Effective mass along ∇x from the ground state's density, in a hexagonal lattice with plane group p6

In the infinite continuum, H = −∇² + (∇²√ρ)/√ρ has ground state √ρ, where

ρ = 1 + 0.1 C₁ − 0.1 C₂ + 0.25 C₃
C₁ = cos x + cos y + cos(x − y)
C₂ = cos(2x − y) + cos(x − 2y) + cos(x + y)
C₃ = cos(3x − y) + cos(2x − 3y) + cos(x + 2y)

The coordinates are the phases of the reciprocal basis vectors, in which ∇² = ∂x² + ∂x∂y + ∂y². For small k along ∇x the lowest band is φ|k|². Bound φ = m/m*, which is also a mean-field condensate's superfluid fraction at this density.

Bounds are rounded outwards (lower ones down, upper ones up). Percentages come from the printed numbers.

For periodic u, the state √ρ exp(iκ(x + u)) has energy κ²J, where J = ⟨ρ|∇(x + u)|²⟩ is a mean over the cell. The best u is exact to order κ², so φ = min J. Subdividing the cell proves 0.17 ≤ ρ ≤ 1.78, so φ ≥ 0.17. By Cauchy–Schwarz, any conserved current also gives a lower bound. A uniform one gives φ ≥ 1/⟨1/ρ⟩ ≥ 0.84. At fixed x, ρ averages to 1 + 0.1 cos x, so the best u(x) gives the harmonic mean of that, φ ≤ 0.995.

Any u has a residual r = ∇·ρ∇(x + u), and correcting it would lower J by exactly ⟨r (−∇·ρ∇)⁻¹ r⟩. Replacing ρ there by its extremes puts the minimum between J − R/0.17 and J − R/1.78, where R = ⟨r (−∇²)⁻¹ r⟩. These 34 waves are needed, with −∇²f = tf:

wave | t | mean square
f₁ = sin x | 1 | 1/2
f₂ = sin(x − y) | 1 | 1/2
f₃ = sin y | 1 | 1/2
f₄ = sin(2x − y) | 3 | 1/2
f₅ = sin(x + y) | 3 | 1/2
f₆ = sin(3x − y) | 7 | 1/2
f₇ = sin(2x − 3y) | 7 | 1/2
f₈ = sin(x + 2y) | 7 | 1/2
f₉ = sin(x − 2y) | 3 | 1/2
f₁₀ = sin 2x | 4 | 1/2
f₁₁ = sin(2x − 2y) | 4 | 1/2
f₁₂ = sin 2y | 4 | 1/2
f₁₃ = sin(3x − 2y) | 7 | 1/2
f₁₄ = sin(2x + y) | 7 | 1/2
f₁₅ = sin(x − 3y) | 7 | 1/2
f₁₆ = sin 3x | 9 | 1/2
f₁₇ = sin(3x − 3y) | 9 | 1/2
f₁₈ = sin 3y | 9 | 1/2
f₁₉ = sin(4x − 2y) | 12 | 1/2
f₂₀ = sin(2x + 2y) | 12 | 1/2
f₂₁ = sin(4x − y) | 13 | 1/2
f₂₂ = sin(4x − 3y) | 13 | 1/2
f₂₃ = sin(3x + y) | 13 | 1/2
f₂₄ = sin(x + 3y) | 13 | 1/2
f₂₅ = sin 4x | 16 | 1/2
f₂₆ = sin(4x − 4y) | 16 | 1/2
f₂₇ = sin 4y | 16 | 1/2
f₂₈ = sin(5x − 2y) | 19 | 1/2
f₂₉ = sin(2x + 3y) | 19 | 1/2
f₃₀ = sin(5x − 4y) | 21 | 1/2
f₃₁ = sin(4x + y) | 21 | 1/2
f₃₂ = sin(x − 5y) | 21 | 1/2
f₃₃ = sin(6x − 2y) | 28 | 1/2
f₃₄ = sin(2x + 4y) | 28 | 1/2

∇x·∇C₁ = −f₁ − 0.5 f₂ − 0.5 f₃, ∇x·∇C₂ = −1.5 f₄ − 1.5 f₅ and ∇x·∇C₃ = −2.5 f₆ − 0.5 f₇ − 2 f₈. So u = 0 has r = −0.1 f₁ − 0.05 f₂ − 0.05 f₃ + 0.15 f₄ + 0.15 f₅ − 0.625 f₆ − 0.125 f₇ − 0.5 f₈ and R = 0.1²×(1/2)/1 + 0.05²×(1/2)/1 + 0.05²×(1/2)/1 + 0.15²×(1/2)/3 + 0.15²×(1/2)/3 + 0.625²×(1/2)/7 + 0.125²×(1/2)/7 + 0.5²×(1/2)/7 ≈ 0.06188, giving 0.636 ≤ φ ≤ 0.966, which gains nothing from below. Next vary u in f₁, f₄, f₆ and f₈.

−∇·(C₁∇f₁) = (1/4) f₂ + (1/4) f₃ + (3/4) f₄ + (3/4) f₅ + f₁₀
−∇·(C₂∇f₁) = (1/4) f₂ + (1/4) f₃ + (5/4) f₆ + (1/2) f₁₁ + (1/2) f₁₂ + (5/4) f₁₄
−∇·(C₃∇f₁) = (3/4) f₄ + (1/2) f₁₂ − (1/4) f₁₅ + (3/4) f₁₇ + (3/2) f₂₀ + (7/4) f₂₁
−∇·(C₁∇f₄) = (3/4) f₁ + (3/4) f₂ + (9/4) f₆ + (3/2) f₁₀ + (3/2) f₁₁ + (9/4) f₁₃
−∇·(C₂∇f₄) = (3/4) f₅ + (3/4) f₉ + (9/4) f₁₆ + (9/4) f₁₇ + 3 f₁₉
−∇·(C₃∇f₄) = (3/4) f₁ + (3/4) f₁₅ + (9/4) f₂₃ + 3 f₂₆ + (15/4) f₂₈
−∇·(C₁∇f₆) = (9/4) f₄ + (5/2) f₁₀ + (13/4) f₁₃ + (15/4) f₁₆ + (9/2) f₁₉ + (19/4) f₂₁
−∇·(C₂∇f₆) = (5/4) f₁ + 2 f₁₁ + (11/4) f₁₄ + (17/4) f₂₂ + 5 f₂₅ + (23/4) f₂₈
−∇·(C₃∇f₆) = (7/4) f₇ + (7/4) f₈ + (21/4) f₃₀ + (21/4) f₃₁ + 7 f₃₃
−∇·(C₁∇f₈) = (9/4) f₅ + (5/2) f₁₂ + (13/4) f₁₄ + (15/4) f₁₈ + (9/2) f₂₀ + (19/4) f₂₄
−∇·(C₂∇f₈) = (5/4) f₃ + 2 f₁₀ − (11/4) f₁₅ + (17/4) f₂₃ + 5 f₂₇ + (23/4) f₂₉
−∇·(C₃∇f₈) = (7/4) f₆ − (7/4) f₇ + (21/4) f₃₁ − (21/4) f₃₂ + 7 f₃₄

With coefficients c₁, c₄, c₆ and c₈, J = 1 + 0.1 c₁ − 0.15 c₄ + 0.625 c₆ + 0.5 c₈ + 0.5 c₁² + 0.2625 c₁c₄ − 0.125 c₁c₆ + 1.5 c₄² + 0.225 c₄c₆ + 3.5 c₆² + 0.4375 c₆c₈ + 3.5 c₈². Near its minimum, u = −0.13 f₁ + 0.07 f₄ − 0.09 f₆ − 0.07 f₈ has J ≈ 0.94404 and
r = 0.000375 f₁ − 0.05525 f₂ − 0.05875 f₃ − 0.005625 f₄ + 0.18075 f₅ + 0.003625 f₆ − 0.11625 f₇ + 0.029375 f₈ + 0.00525 f₉ + 0.011 f₁₀ − 0.035 f₁₁ + 0.02725 f₁₂ + 0.0135 f₁₃ − 0.01825 f₁₄ − 0.002 f₁₅ + 0.0495 f₁₆ + 0.040125 f₁₇ + 0.02625 f₁₈ + 0.0615 f₁₉ + 0.08025 f₂₀ + 0.099625 f₂₁ − 0.03825 f₂₂ − 0.069125 f₂₃ + 0.03325 f₂₄ − 0.045 f₂₅ − 0.0525 f₂₆ − 0.035 f₂₇ − 0.117375 f₂₈ − 0.04025 f₂₉ + 0.118125 f₃₀ + 0.21 f₃₁ − 0.091875 f₃₂ + 0.1575 f₃₃ + 0.1225 f₃₄.
Then R ≈ 0.01427 (its largest parts being 38% from f₅, 12% from f₃ and 11% from f₂), so 0.860 ≤ φ ≤ 0.937. The best u has the symmetry of ∇x·∇ρ, and all such waves up to a cutoff give:

symmetrized waves in u | J ≤ | φ ≥ | φ ≤ | width/(1 − φ) | time
15 with t ≤ 7 | 0.933 | 0.898 | 0.930 | 43% | 10 ms
36 with t ≤ 19 | 0.930 | 0.908 | 0.928 | 27% | 0.9 ms
81 with t ≤ 43 | 0.9255 | 0.9237 | 0.9253 | 2.1% | 1 ms
180 with t ≤ 97 | 0.925078 | 0.925016 | 0.925072 | 0.075% | 6 ms
384 with t ≤ 211 | 0.92506085 | 0.92505977 | 0.92506075 | 0.0013% | 16 ms

So 1.0810100 ≤ m*/m ≤ 1.0810113. Second order in ρ − 1 gives 1 − 0.06188, which is provably too high, by about 17% of 1 − φ.

Changing the modulation gives:

ρ | second order | certified φ
1 + 0.05 C₁ − 0.05 C₂ + 0.125 C₃ | 0.9845 | [0.9836, 0.9837]
1 − 0.05 C₁ + 0.05 C₂ − 0.125 C₃ | 0.9845 | [0.9845, 0.9846]
1 − 0.1 C₂ + 0.25 C₃ | 0.9456 | [0.9441, 0.9442]
1 + 0.1 C₁ + 0.25 C₃ | 0.9456 | [0.9444, 0.9445]
1 + 0.1 C₁ − 0.1 C₂ | 0.9850 | [0.9832, 0.9833]